A one-dimensional cluster A₃B₂ with contact forces

The real line holds three bosons A of mass 3 and two bosons B of mass 2. H = Σpᵢ²/2mᵢ + Σgᵢⱼδ(xᵢ − xⱼ) over ten pairs (ħ = 1), where g(AA) = 1, g(AB) = −2 and g(BB) = −1. Is A₃B₂ stable, and where is the bottom E of its spectrum?

Decimal bounds, including those on the margin of stability, are rounded outwards (lower ones down, upper ones up). Percentages come from the printed bounds.

A pair of reduced mass μ has the cusp exp(−κ|x|), with κ = −μg: κ(AA) = −1 × 3/2 = −3/2, κ(AB) = 2 × 6/5 = 12/5 and κ(BB) = 1 × 1 = 1. So AB is bound at −½ × 12/5 × 2 = −12/5 and B₂ is bound at −½ × 1 × 1 = −1/2.

Hall–Post: the internal kinetic energy is the sum of the pairs' relative ones with weights (mᵢ + mⱼ)/13, and each weight divides that pair's energy. Dropping the AA repulsion leaves E ≥ −6 × (12/5)/(5/13) − (1/2)/(4/13) = −7813/200 = −39.0650.

Barta: E is at least the least Hψ/ψ of any positive ψ. The product ψ of the ten cusps cancels every δ, and decays in each gap at the rate a = Σκ of the pairs spanning it. With vᵢ = −∂ᵢ ln ψ/mᵢ, the six orderings up to reflection have
ordering | a | v | Hψ/ψ = −Σ½mv² | probability, rounded to sum to 1
AAABB | 9/5, 33/5, 72/5, 41/5 | −3/5, −8/5, −13/5, 31/10, 41/10 | −27/50 − 96/25 − 507/50 − 961/100 − 1681/100 = −2047/50 | 0.0354
AABAB | 9/5, 33/5, 26/5, 41/5 | −3/5, −8/5, 7/10, −1, 41/10 | −27/50 − 96/25 − 49/100 − 3/2 − 1681/100 = −1159/50 | 0.0979
AABBA | 9/5, 33/5, 26/5, 9/5 | −3/5, −8/5, 7/10, 17/10, 3/5 | −27/50 − 96/25 − 49/100 − 289/100 − 27/50 = −83/10 | 0.4459
ABAAB | 9/5, 26/5, 26/5, 41/5 | −3/5, −17/10, 0, −1, 41/10 | −27/50 − 289/100 − 3/2 − 1681/100 = −1087/50 | 0.1242
ABABA | 9/5, 26/5, 26/5, 9/5 | −3/5, −17/10, 0, 17/10, 3/5 | −27/50 − 289/100 − 289/100 − 27/50 = −343/50 | 0.2830
BAAAB | 41/5, 26/5, 26/5, 41/5 | −41/10, 1, 0, −1, 41/10 | −1681/100 − 3/2 − 3/2 − 1681/100 = −1831/50 | 0.0136
The least value, in AAABB, proves E ≥ −2047/50 = −40.9400. The probabilities go as 1/Πa, halved for ABABA and BAAAB with no separate mirror image, and averaging with their unrounded values gives E ≤ −12.5586.

The v need not be a gradient. Squaring ∂ᵢ + mᵢvᵢ proves E ≥ −max Σ½mv² whenever the separation speeds of two neighbours, before and after their exchange, add up to at least −2g: −2 for AA, 4 for AB and 2 for BB. The optimum rounds to this, with v reversed and negated in mirror images.
ordering | v | Σ½mv²
AAABB | 0, −0.98, −1.98, 1.73, 2.73 | 17.767
AABAB | −0.82, −1.82, 0.05, 0.34, 3.4 | 17.7131
AABBA | −1.12, −2.12, 0.28, 1.28, 2.22 | 17.7326
ABAAB | −1.69, −1.41, 0.72, −0.28, 3.26 | 17.79505
ABABA | −2.06, −1.6, 0, 1.6, 2.06 | 17.8508
BAAAB | −2.72, 1, 0, −1, 2.72 | 17.7968
In AABBA, for instance, AA has 2 × (−1) = −2, AB has 2.4 + 1.6 = 4 with ABABA, BB has 2 × 1 = 2 and BA has 0.94 + 3.06 = 4 with AABAB. Hence E ≥ −17.8508.

For an upper bound, let the rate in a gap depend freely on the two groups that it separates: a = 4.1 for A–A₂B₂, 7 for B–A₃B, 8.3 for A₂–AB₂, 7 for AB–A₂B and 12.3 for B₂–A₃.
ordering | probability, rounded to sum to 1 | v | Σ½mv² | contacts Σga
AAABB | 0.0977 | −41/30, −1.4, −4/3, 2.65, 3.5 | 27.68 | 4.1 + 8.3 − 24.6 − 7 = −19.2
AABAB | 0.1718 | −41/30, −1.4, 0.65, 0, 3.5 | 18.41 | 4.1 − 16.6 − 14 − 14 = −40.5
AABBA | 0.2933 | −41/30, −1.4, 0.65, 1.45, 41/30 | 11.07 | 4.1 − 16.6 − 7 − 8.2 = −27.7
ABAAB | 0.2037 | −41/30, −1.45, 0, 0, 3.5 | 17.15 | −8.2 − 14 + 7 − 14 = −29.2
ABABA | 0.1739 | −41/30, −1.45, 0, 1.45, 41/30 | 9.808 | −8.2 − 14 − 14 − 8.2 = −44.4
BAAAB | 0.0596 | −3.5, 0, 0, 0, 3.5 | 24.50 | −14 + 7 + 7 − 14 = −14
The unrounded entries give E ≤ −15.6839, and sums of 3, 8 and 24 such functions, with identical particles told apart and then symmetrized, give −16.0630, −16.1970 and −16.2969 (7.4 s).

Against E ≤ −16.2969, relative gaps are 140% for Hall–Post, 151% for Barta and 9.0% for the unrounded v, whose bound is −17.7665 (20 ms). Dropping the AA repulsion lowers that to −23.116. Uncertified, the optimum's multipliers (and the trial state) give probability 0.208 (0.261) to AABBA, 0.205 (0.207) to ABAAB and 0.203 (0.194) to AABAB, the trial state's three likeliest orderings, while ⟨δ⟩ is 1.12 (1.62) for AA, 3.00 (2.89) for AB and 2.89 (2.80) for BB.

The same bound on the fragments gives thresholds of at least −12.6013 for A + A₂B₂, at least −6.9908 for AB + A₂B, at least −6.6442 for A₂ + AB₂, at least −6.3473 for B + A₃B and −1/2 for B₂ + A₃. So A₃B₂ is stable, by at least 3.6956, or about 23% of |E|.